5-state Potts model on the spinel cation lattice, with J₁, J₂ and J₃

The infinite spinel cation lattice has sites (1,1,−3), (3,−1,−1) of type A and (0,0,0), (2,2,0), (2,0,2), (0,2,2) of type B, repeated with periods (4,4,0), (4,0,4) and (0,4,4), with metric R² = x² + y² + z². Each site has one of 5 colours s, and H = Σ J δ(sᵢ, sⱼ), counting each pair once, with couplings labelled by symmetry class.

class | R² | example | pairs per site
1 | 8 | (0,0,0) to (2,2,0), B–B | 2
2 | 11 | (−3,1,1) to (0,0,0), A–B | 4
3 | 12 | (−1,3,−1) to (−3,1,1), A–A | 2/3

Bound the ground-state energy per site, E₀, for (J₁, J₂, J₃) = (5, −4, 1), (4, −1, 1) and (12, −1, −7).

With spatial averages P = ⟨δ(sᵢ, sⱼ)⟩, the energy per site is E = 2J₁P₁ + 4J₂P₂ + (2/3)J₃P₃. An inequality that holds in every state of a small cluster can be averaged over all the cluster's symmetry images. That makes it a linear constraint on these moments in any configuration, periodic or not. Below, a, b, c, … are the values on a cluster's sites, in order, and brackets give the classes of their pairs. Each step adds a constraint that the last optimum violates, and minimizes E again. The steps were picked from a wider search, with the final certificate known.

For (5, −4, 1), E = 10P₁ − 16P₂ + (2/3)P₃. Term by term, E ≥ −16 at the moments (P₁, P₂, P₃) = (0, 1, 0).
On the triangle a (0,0,0), b (−3,1,1), c (0,2,2) [ac in class 1; ab, bc in 2], weights 1, −1, 1 give ⟨Σ N²⟩ = 3 + 2P₁ − 4P₂ ≥ 1, or L₁ = 1 + P₁ − 2P₂ ≥ 0. Here N is the total weight of the sites of one colour, and 5 integers with a given sum have the least Σ N² when as equal as possible. It was −1 at the last optimum; now linear programming gives E ≥ −8 at (0, 1/2, 0).
On the tetrahedron a (3,−1,−1), b (0,0,0), c (2,2,0), d (2,0,2) [bc, bd, cd in 1; ab, ac, ad in 2], weights −1, 1, 1, 1 give ⟨Σ N²⟩ = 4 + 6P₁ − 6P₂ ≥ 1+1, or L₂ = 1 + 3P₁ − 3P₂ ≥ 0. It was −1/2; now E ≥ −22/3 at (1/3, 2/3, 0).
On (−1,3,−1), (0,0,0), (−3,1,1) [ab, bc in 2; ac in 3], weights 1, −1, 1 give ⟨Σ N²⟩ = 3 − 4P₂ + 2P₃ ≥ 1, or L₃ = 1 − 2P₂ + P₃ ≥ 0. It was −1/3; now E ≥ −64/9 at (1/3, 2/3, 1/3).
On (0,0,0), (2,2,0), (4,−2,2) [ab in 1; ac, bc in a further class 4, with R² = 24], weights 1, 1, −1 give ⟨Σ N²⟩ = 3 + 2P₁ − 4P₄ ≥ 1, or 1 + P₁ − 2P₄ ≥ 0. On a (−2,−2,0), b (0,0,0), c (−3,1,1), d (0,2,2), e (−1,−1,3) [ab, bd in 1; ac, ae, bc, be, cd, de in 2; ce in 3; ad in 4], weights 1, 1, −1, 1, −1 give ⟨Σ N²⟩ = 5 + 4P₁ − 12P₂ + 2P₃ + 2P₄ ≥ 1, or 2 + 2P₁ − 6P₂ + P₃ + P₄ ≥ 0. Adding these two with weights 1 and 2 cancels P₄ and leaves L₄ = 5 + 5P₁ − 12P₂ + 2P₃ ≥ 0. It was −2/3; now E ≥ −62/9 at (1/3, 2/3, 2/3).
The certificate is E + 62/9 = (11/3)L₁ + (14/9)L₂ + (1/3)L₄, in which no term is negative. From above, a search of periodic cells suggests colour 1 at (0,−2,6); colour 2 at (2,0,−6), (−2,−2,0), (0,8,0); colour 3 at (0,2,−6), (3,3,−5), (1,1,−3), (0,−2,−2), (2,4,−2), (3,−1,−1), (6,−2,0), (0,0,0), (−6,2,0), (1,−3,1), (0,−6,2), (2,0,2), (−1,−1,3), (−5,3,3), (−2,2,4), (0,4,4), (1,1,5), (−2,0,6), (0,0,8); otherwise colour 4, with periods (8,−4,4), (4,8,−4), (−4,4,8) (42-site cell). Per cell 24 of 84, 102 of 168 and 18 of 28 pairs are alike, and the moments are (2/7, 17/28, 9/14), so −62/9 ≤ E₀ ≤ −45/7. The gap, (11/3)·(1/14) + (14/9)·(1/28) + (1/3)·(3/7) = 29/63, comes from L₁ = 1/14, L₂ = 1/28 and L₄ = 3/7. The search did not close it.
Relative to the ordering energy (a uniformly random configuration’s energy minus this one’s), −16/15 + 45/7 = 563/105, the gap went 179%, 29%, 17%, 13%, 8.6%, and dropping one constraint widens it to 15% (L₁), 23% (L₂) or 13% (L₄). The simpler choice of colour 1 where x − y − z ≡ 4 mod 8; otherwise colour 2 (6-site cell) has moments (1/2, 3/4, 1), so the certificate's nonzero terms are L₂ = 1/4 and L₄ = 1/2, and it lies (14/9)·(1/4) + (1/3)·(1/2) = 5/9 above the lower bound.

For (4, −1, 1), E = 8P₁ − 4P₂ + (2/3)P₃. With L₁ to L₄, E ≥ −4/3 at (0, 1/3, 0).
The certificate is E + 4/3 = (4/3)L₂ + 4P₁ + (2/3)P₃. Take colour 1 at (1,1,−3), (0,0,0), (1,5,1), (−2,4,2), (2,−2,4), (−2,0,6); colour 2 at (−1,3,−1), (−2,−2,0), (0,2,2), (−1,−1,3), (4,0,4), (0,−2,6); colour 3 at (0,−2,−2), (3,−1,−1), (2,2,0), (4,−2,2), (3,3,3), (0,4,4); otherwise colour 4, with periods (8,0,0), (0,8,0), (4,4,8) (24-site cell). Per cell 0 of 48, 32 of 96 and 0 of 16 pairs are alike, which matches the optimum, so E₀ = −4/3.
Relative to the ordering energy, 14/15 + 4/3 = 34/15, dropping one constraint reopens the gap to 15% (L₂). For general couplings the multipliers are −4J₂/3 on L₂, 2J₁ + 4J₂ on P₁ and 2J₃/3 on P₃. Varying J₂ alone, the proof holds for −2 ≤ J₂ ≤ 0. Above 0 the structure is beaten by colour 1 at (2,0,−6), (0,0,0), (−6,0,2); colour 2 at (5,1,1), (1,5,1), (1,1,5); colour 3 at (3,−1,−1), (−2,−2,0), (0,2,2), (0,0,8); colour 4 at (0,−2,−2), (2,2,0), (−1,−1,3), (0,4,4); otherwise colour 5, with periods (4,0,4), (0,8,0), (−4,4,8) (18-site cell), with moments (0, 1/24, 0).

For (12, −1, −7), E = 24P₁ − 4P₂ − (14/3)P₃. With L₁ to L₄, E ≥ −6 at (0, 1/3, 1).
On (3,−1,−1), (0,0,0), (5,1,1) [ab in 2; ac in 3; bc in a further class 5, with R² = 27], weights −1, 1, 1 give ⟨Σ N²⟩ = 3 − 2P₂ − 2P₃ + 2P₅ ≥ 1, or 1 − P₂ − P₃ + P₅ ≥ 0. On (0,0,0), (5,1,1), (3,3,3) [bc in 3; ab in 5; ac in a further class 5′, with R² = 27], weights 1, −1, 1 give ⟨Σ N²⟩ = 3 − 2P₃ − 2P₅ + 2P₅′ ≥ 1, or 1 − P₃ − P₅ + P₅′ ≥ 0. On a (3,−1,−1), b (0,0,0), c (2,2,0), d (2,0,2), e (0,2,2) [bc, bd, be, cd, ce, de in 1; ab, ac, ad in 2; ae in 5′], weights −1, 1, 1, 1, 1 give ⟨Σ N²⟩ = 5 + 12P₁ − 6P₂ − 2P₅′ ≥ 1+1+1, or 1 + 6P₁ − 3P₂ − P₅′ ≥ 0. Adding these three cancels P₅ and P₅′ and leaves L₅ = 3 + 6P₁ − 4P₂ − 2P₃ ≥ 0. It was −1/3; now E ≥ −17/3 at (0, 1/4, 1).
The certificate is E + 17/3 = L₅ + 18P₁ + (8/3)(1 − P₃). Take colour 1 at (2,2,0); colour 2 at (0,2,2); colour 3 at (0,0,0); otherwise colour 4, with periods (4,4,0), (4,0,4), (0,4,4) (6-site cell). Per cell 0 of 12, 6 of 24 and 4 of 4 pairs are alike, which matches the optimum, so E₀ = −17/3.
Relative to the ordering energy, 46/15 + 17/3 = 131/15, the gap went 3.8%, 0, and dropping one constraint reopens it to 3.8% (L₅). In this structure (0,0,0) and its periodic copies can each change at no cost, and no two share a term, so the residual entropy is at least (1/6) ln 2 per site.

The searches whose results were kept took 0.3 s.